A strict-correlation bound on the ground state of five electrons hopping on 8 sites of a Lieb lattice

A finite lattice model has five spin-½ electrons, at most two per site. The sites are A (2,0), B (4,0), C (0,1), D (1,1), E (2,1), F (3,1), G (4,1), H (5,1):

      A   B
  C D E F G H

The Coulomb pair energy 36/r is rounded to w = 36, 25, 18, 16, 12, 11, 9, 9, 7 at squared distances r² = 1, 2, 4, 5, 9, 10, 16, 17, 25. A pair on one site has w = 110. An attraction −w to each of B and G (−110 on the site itself) gives the rounded site energies v = A −34, B −146, C −18, D −23, E −34, F −61, G −146, H −61. With n_i counting the particles on site i, the Hamiltonian is Ĥ = T + Σ v_i n_i + W, where W is the total repulsion and T hops with amplitude −t = −15 along the bonds AE, BG, CD, DE, EF, FG, GH. E₀ is its lowest eigenvalue.

Bounds are rounded outwards (lower ones down, upper ones up). Gaps come from the printed numbers.

The pair energies are
    A   B   C   D   E   F   G   H
A 110  18  16  25  36  25  16  11
B     110   9  11  16  25  36  25
C         110  36  18  12   9   7
D             110  36  18  12   9
E                 110  36  18  12
F                     110  36  18
G                         110  36
H                             110

Upper bounds. Without hopping, the best configuration (list of occupied sites) is ABCGH, with repulsion 18 + 16 + 16 + 11 + 9 + 36 + 25 + 9 + 7 + 36 = 183 and site energy −405, so E₀ ≤ −222. A trial vector from diagonalizing 1568 states of least |S_z| gives E₀ ≤ −285.42, with ⟨n⟩ = A 0.32, B 1.13, C 0.65, D 0.38, E 0.50, F 0.23, G 1.30, H 0.48 (rounding makes them total 4.99). Gaps are relative to the 63.42 that hopping gains.

Lower bounds. For any potential u, Ĥ = (T + Σ (v_i + u_i) n_i) + (W − Σ u_i n_i). The first part describes free fermions, and is at least the sum of its lowest filled levels, which are rounded down here. The second is classical, and is at least its minimum over the 504 configurations.
1. Take u = 0. The filled levels sum to −2·163.39 − 2·133.82 − 68.71 = −663.13. The classical minimum is 166, at ABCFH. So E₀ ≥ −497.13 (gap 334%).
2. Take u = −v, which leaves bare hopping. The filled levels sum to −2·30.64 − 2·22.81 − 10.81 = −117.71. The classical minimum is 183 − 405 = −222, at ABCGH. So E₀ ≥ −339.71 (gap 86%).
3. Take the mean field of the trial occupations, Σ_{j≠i} w_ij ⟨n_j⟩ + 55⟨n_i⟩, rounded and shifted: u = (16, 58, 0, 15, 28, 45, 70, 31). The filled levels sum to −2·100.28 − 2·71.82 − 38.01 = −382.21. The classical minimum is 186 − 187 = −1, at BCEGH. So E₀ ≥ −383.21 (gap 154%).
4. Maximize over u, which is Kohn–Sham theory with the strictly correlated functional, and round: u = (26, 114, 0, 22, 35, 53, 117, 30). The filled levels sum to −2·54.25 − 2·32.20 − 31.49 = −204.39. The classical minimum is 222 − 332 = −110, at ABDFG (tied with ABDGH, BCEGH and BDFGH). So E₀ ≥ −314.39 (gap 46%).

Before u is rounded, mixtures of the free ground states and of the classical minima share one density, A 0.20, B 1.00, C 0.52, D 0.48, E 0.52, F 0.32, G 1.00, H 0.95 (uncertified; rounding makes them total 4.99). The determinant of the filled levels is itself a trial state, with energy at most −243.5. The gap of 28.97 has two sources: the trial vector lies 14.94 above step 4's sum of levels and 14.03 above its classical minimum. Eight of the vector's likeliest configurations are
configuration | repulsion W | Σu | W − Σu above its minimum | probability
BCEGH | 186 | 296 | 0 | 0.127
BCEGG | 279 | 383 | 6 | 0.111
ABCGH | 183 | 287 | 6 | 0.070
ABCGG | 275 | 374 | 11 | 0.068
BDEGH | 211 | 318 | 3 | 0.058
BDEGG | 305 | 405 | 10 | 0.048
ABDGH | 199 | 309 | 0 | 0.043
BCFGH | 213 | 314 | 9 | 0.041

Changing the hopping, with u optimized anew and each gap relative to that hopping's gain:
t | E₀ ≥, with u = 0 | E₀ ≥, best u | E₀ ≤ | gap
1 | −479.1 | −225.60 | −222.74 | 386%
2 | −479.4 | −230.58 | −224.78 | 209%
8 | −484.0 | −268.08 | −248.55 | 74%
15 | −497.2 | −314.39 | −285.42 | 46%
20 | −511.1 | −348.02 | −314.56 | 36%
80 | −841.5 | −780.69 | −719.20 | 12%